An organic radical with 11 nuclei, in a field

An electron spin 1/2 has H = 30 Sᶻ + Σ A S·I (model values, MHz) with 1 × ¹³C (I = 1/2, A = 24), 2 × ¹H (I = 1/2, A = 10), 4 × ²H (I = 1, A = 6), 2 × ¹⁹F (I = 1/2, A = 4) and 2 × ¹H (I = 1/2, A = 1). Bound the lowest energy E at M = Sᶻ + Σ Iᶻ = −6, 0 and 4.

Bounds are rounded outwards (lower ones down, upper ones up), and the pieces' minima and the coefficients in Hψ/ψ are rounded down. Gains and percentages come from the printed bounds.

A star of bonds has no sign problem, so by Perron–Frobenius each group's total spin K is maximal in the lowest state, K = (1/2, 1, 4, 1, 1). Give each a piece A S·K + βSᶻ − μm, with m = Sᶻ + Kᶻ. These sum to H − μM if Σβ = 30 + 4μ, and then E ≥ μM + the sum of their minima. Their lower Breit–Rabi levels are −A/4 − μm − ½√(A²(K+½)² + 2Aβm + β²), or AK/2 ± β/2 − μm in the stretched states m = ±(K+½). With μ = 0, β = (20, 6, 0, 3, 1) gives E ≥ −21.621 − 11.459 − 15.000 − 4.775 − 1.281 = −54.136 at every M.

Barta's bound is E ≥ min Hψ/ψ for any ψ > 0, with the off-diagonal elements made negative. View a group as 2K qubits with n up, and take ψ = Π zⁿ. To the diagonal energy, flip-flops add −Σ|A|z(2K − n)/2 with the electron up, and −Σ|A|n/(2z) with it down.

M = −6. The basis state Sᶻ = 1/2, Kᶻ = (−1/2, −1, −4, −1, 0) gives E ≤ (30 − 24×1/2 − 10×1 − 6×4 − 4×1)/2 = −10. With μ = −6 the minima are:
  A = 24, β = −6, at m = 0: −6 − ½√(24² + 6²) ≥ −18.370
  A = 10, β = 1, at m = −1/2: −2.5 − 3 − ½√(15² − 10 + 1²) ≥ −12.849
  A = 6, β = 16, at m = −7/2: −1.5 − 21 − ½√(27² − 672 + 16²) ≥ −31.346
  A = 4, β = 0, at m = −3/2 (stretched): 2 + 0 − 9 ≥ −7.000
  A = 1, β = −5, at m = −1/2: −0.25 − 3 − ½√(1.5² + 5 + 5²) ≥ −6.090
So E ≥ −18.370 − 12.849 − 31.346 − 7.000 − 6.090 + 36 = −39.655. With z = (0.91, 0.44, 0.22, 0.14, 0.031), Hψ/ψ is at least:
  electron up, Σn = 1: −31.691 + 22.92n₁ + 7.2n₂ + 3.66n₃ + 2.28n₄ + 0.515n₅, least at (0, 0, 0, 0, 1): −31.176
  electron down, Σn = 2: 10.5 − 25.187n₁ − 16.364n₂ − 16.637n₃ − 16.286n₄ − 16.63n₅, least at (1, 0, 1, 0, 0): −31.324
So E ≥ −31.324 by Barta. Diagonalizing 19 states certifies [−24.9158, −24.9157], with ⟨Kᶻ⟩ ≈ (−0.13, −0.66, −3.35, −0.92, −0.99).

M = 0. The basis state Sᶻ = −1/2, Kᶻ = (1/2, 1, 1, −1, −1) gives E ≤ −(30 + 24×1/2 + 10×1 + 6×1 − 4×1 − 1×1)/2 = −26.5. With μ = −1 the minima are:
  A = 24, β = 9, at m = 0: −6 − ½√(24² + 9²) ≥ −18.817
  A = 10, β = 3.1, at m = 1/2: −2.5 + 0.5 − ½√(15² + 31 + 3.1²) ≥ −10.149
  A = 6, β = 9.5, at m = −1/2: −1.5 − 0.5 − ½√(27² − 57 + 9.5²) ≥ −15.805
  A = 4, β = 3.4, at m = −1/2: −1 − 0.5 − ½√(6² − 13.6 + 3.4²) ≥ −4.414
  A = 1, β = 1, at m = −3/2 (stretched): 0.5 − 0.5 − 1.5 ≥ −1.500
So E ≥ −18.817 − 10.149 − 15.805 − 4.414 − 1.500 = −50.685. With z = (1.5, 1.5, 1.5, 1, 1), Hψ/ψ is at least:
  electron up, Σn = 7: −84.5 + 30n₁ + 12.5n₂ + 7.5n₃ + 4n₄ + n₅, least at (0, 0, 3, 2, 2): −52
  electron down, Σn = 8: 10.5 − 20n₁ − 8.334n₂ − 5n₃ − 4n₄ − n₅, least at (1, 2, 5, 0, 0): −51.168
So E ≥ −52 by Barta. Diagonalizing 108 states certifies [−36.5603, −36.5602], with ⟨Kᶻ⟩ ≈ (0.29, 0.47, 0.75, −0.25, −0.97).

M = 4. The basis state Sᶻ = −1/2, Kᶻ = (1/2, 1, 4, 0, −1) gives E ≤ −(30 + 24×1/2 + 10×1 + 6×4 − 1×1)/2 = −37.5. With μ = −0.3 the minima are:
  A = 24, β = 17.8, at m = 0: −6 − ½√(24² + 17.8²) ≥ −20.941
  A = 10, β = 5, at m = 1/2: −2.5 + 0.15 − ½√(15² + 50 + 5²) ≥ −11.011
  A = 6, β = 3, at m = 7/2: −1.5 + 1.05 − ½√(27² + 126 + 3²) ≥ −15.147
  A = 4, β = 2, at m = 1/2: −1 + 0.15 − ½√(6² + 8 + 2²) ≥ −4.315
  A = 1, β = 1, at m = −1/2: −0.25 − 0.15 − ½√(1.5² − 1 + 1²) ≥ −1.150
So E ≥ −20.941 − 11.011 − 15.147 − 4.315 − 1.150 − 1.2 = −53.764. With z = (2.2, 2.6, 5, 8, 1), Hψ/ψ is at least:
  electron up, Σn = 11: −215.9 + 38.4n₁ + 18n₂ + 18n₃ + 18n₄ + n₅, least at (0, 2, 7, 0, 2): −51.9
  electron down, Σn = 12: 10.5 − 17.455n₁ − 6.924n₂ − 3.6n₃ − 2.25n₄ − n₅, least at (1, 2, 8, 1, 0): −51.853
So E ≥ −51.9 by Barta. Diagonalizing 67 states certifies [−42.0035, −42.0034], with ⟨Kᶻ⟩ ≈ (0.44, 0.91, 3.41, 0.64, −0.97).

Each bound's distance from the upper end of E's enclosure, relative to that end's gain below the basis state. The last two bounds optimize a log ψ that is quadratic in the n's:
M | gain | pieces | Barta | quadratic, lower | quadratic, upper
−6 | 14.9157 | 98.8% | 43% | −24.9158 (<0.01%) | −24.9157 (<0.01%)
0 | 10.0602 | 140% | 153% | −37.07 (5.1%) | −36.5507 (0.094%)
4 | 4.5034 | 261% | 220% | −42.53 (12%) | −41.9998 (0.080%)